Sum-rule bounds on the π polarizability of thiophenol

Thiophenol, C₆H₆S, has the SMILES Sc1ccccc1, whose order numbers its heavy atoms. It is held planar, with these (y, z) in Å: S1 (−0.11, 2.84), C2 (−0.06, 1.10), C3 (−1.28, 0.41), C4 (−1.31, −0.98), C5 (−0.13, −1.71), C6 (1.09, −1.03), C7 (1.12, 0.36), H on S1 (1.21, 3.04). The other hydrogens lie on the outer bisectors, with C–H = 1.09 Å. Ĥ is the Coulomb Hamiltonian of 8 π electrons (50 more are frozen) in 7 orbitals: π₁² π₂² π₃² π₄² of Hartree–Fock (RHF) in cc-pVDZ, and the 3 virtual π combinations closest to the STO-3G space. Its rounded integrals define a finite-basis problem, not the continuum one. Energies are in Eh, with totals counted from E(RHF) = −628.248 Eh. The Fock levels are π₁ −0.523 (24% on C2), π₂ −0.417 (52% on S1), π₃ −0.344 (27% on C7), π₄ −0.303 (35% on S1), π₅ 0.233, π₆ 0.237 (33% on C4) and π₇ 0.461. Percentages are uncertified weights of orbitals on atoms and, below, of vectors in excitations i → a of the RHF determinant (only the largest are listed).

ψ is the lowest of 490 ¹A′ states (in Cs). An excited state n, at ω above it, has strength s = |⟨n|Z|ψ⟩|², where Z sums the electrons' coordinates. Bound α_zz = 2Σs/ω, and likewise α_yy, in atomic units, from the sums m_k = Σsωᵏ, which are expectation values in ψ, and a sharp floor under ω. Bounds are rounded outwards. Widths are taken from the printed bounds; other table entries, intermediate steps and diagnostics use unrounded values.

Z takes ψ into 489 excited ¹A′ states, as 31% π₄ → π₅, 24% π₄ → π₆ and 20% π₃ → π₆. The lowest (26% π₄ → π₆) has ω ≥ Δ = 0.242. Both ψ and Δ come from an untimed diagonalization, and are then verified. The sums are m₀ = 5.62320, m₁ = 2.32696, m₂ = 0.990442 and m₃ = 0.444187. Putting every ω at Δ gives Unsöld's α_zz ≤ 2m₀/Δ = 11.246/0.242 ≈ 46.5. The mean is a₁ = m₁/m₀ = 0.41381, so by convexity α_zz ≥ 11.246/0.41381 ≈ 27.1. With the variance b₁² = m₂/m₀ − a₁² ≈ 0.00489, the worst case is a 2×2 matrix with elements a₁, b₁ and a* that has one level at Δ. That needs a* = 0.242 + 0.00489/(0.41381 − 0.242) ≈ 0.2705, so α_zz ≤ 11.246/(0.41381 − 0.00489/0.2705) ≈ 28.5. From m₃ the true element is a₂ ≈ 0.8339, and 11.246/(0.41381 − 0.00489/0.8339) ≈ 27.56 is a lower bound again. In general the sums through m_2k fix k Lanczos steps, and α_zz = 2m₀/(a₁ − b₁²/(a₂ − b₂²/…)). As the derivatives of 1/ω alternate in sign, this is too low when cut off after a_k (Gauss), and too high when closed by the a* that puts a pole at Δ (Radau):
k | a_k | b_k | a* | α_zz ≥ | ≤ | width/middle
1 | 0.4138 | 0.06995 | 0.2705 | 27.1 | 28.5 | 5.0%
2 | 0.8339 | 0.2787 | 0.3798 | 27.56 | 27.70 | 0.51%
3 | 0.9100 | 0.4340 | 0.5973 | 27.613 | 27.643 | 0.11%
4 | 1.147 | 0.3705 | 0.4919 | 27.6249 | 27.6300 | 0.018%

The 4 steps take 0.6 ms. At k = 2, Gauss puts the rounded strengths 5.479 at 0.402 and 0.144 at 0.845, and Radau 0.177 at 0.242, 5.375 at 0.412 and 0.071 at 0.973. The uncertified spectrum's main lines are 1.27 at 0.360 (50% π₄ → π₅), 3.57 at 0.413 (41% π₃ → π₆) and 0.384 at 0.475 (54% π₂ → π₆). Radau's pole at Δ gives 5.3% of its bound, but the real level only 0.0018% of α_zz. The upper side has 55% of the unrounded slack. The oscillator strengths sum to 2m₁ = 4.65, against 8 active electrons.

Y takes ψ into 489 excited ¹A′ states, as 26% π₃ → π₅, 19% π₃ → π₆ and 18% π₄ → π₆. The lowest (26% π₄ → π₆) has ω ≥ Δ = 0.242. Here m₀ = 4.325, so α_yy ≤ 8.650/0.242 ≈ 35.8, and then:
k | a_k | b_k | a* | α_yy ≥ | ≤ | width/middle
1 | 0.4402 | 0.06964 | 0.2665 | 19.64 | 20.50 | 4.3%
2 | 0.8702 | 0.2568 | 0.3512 | 19.900 | 19.972 | 0.36%
3 | 0.8623 | 0.4436 | 0.6271 | 19.925 | 19.942 | 0.085%

By each table's last row, the difference α_zz − α_yy lies in [7.6829, 7.7050], and its sign is settled at k = 1. At a frequency ν < 0.242, 2/ω becomes 1/(ω − ν) + 1/(ω + ν). At k = 4, the ν² coefficient of α_zz lies in [171.56, 172.35], and α_zz(ν) in:
ν | k = 1 | k = 2 | k = 4
0.073 | [28.0, 29.7] | [28.49, 28.70] | [28.571, 28.582]
0.15 | [31.2, 35.4] | [31.97, 32.61] | [32.132, 32.193]
0.22 | [37.8, 67.1] | [39.1, 45.1] | [39.6, 40.7]

Changing S1–C2 from 1.74 Å (moving its two sides rigidly), with new orbitals:
S1–C2 | Δ | m₀ | a₁ | b₁ | α_zz at k = 1 | at k = 4
1.50 Å | 0.240 | 6.482 | 0.3979 | 0.0750 | [32.5, 34.4] | [33.2865, 33.2962]
1.90 Å | 0.243 | 5.242 | 0.4227 | 0.0676 | [24.8, 25.9] | [25.1529, 25.1564]
2.10 Å | 0.243 | 4.925 | 0.4304 | 0.0655 | [22.88, 23.78] | [23.1602, 23.1625]

So α_zz falls at each step from 1.50 Å to 2.10 Å.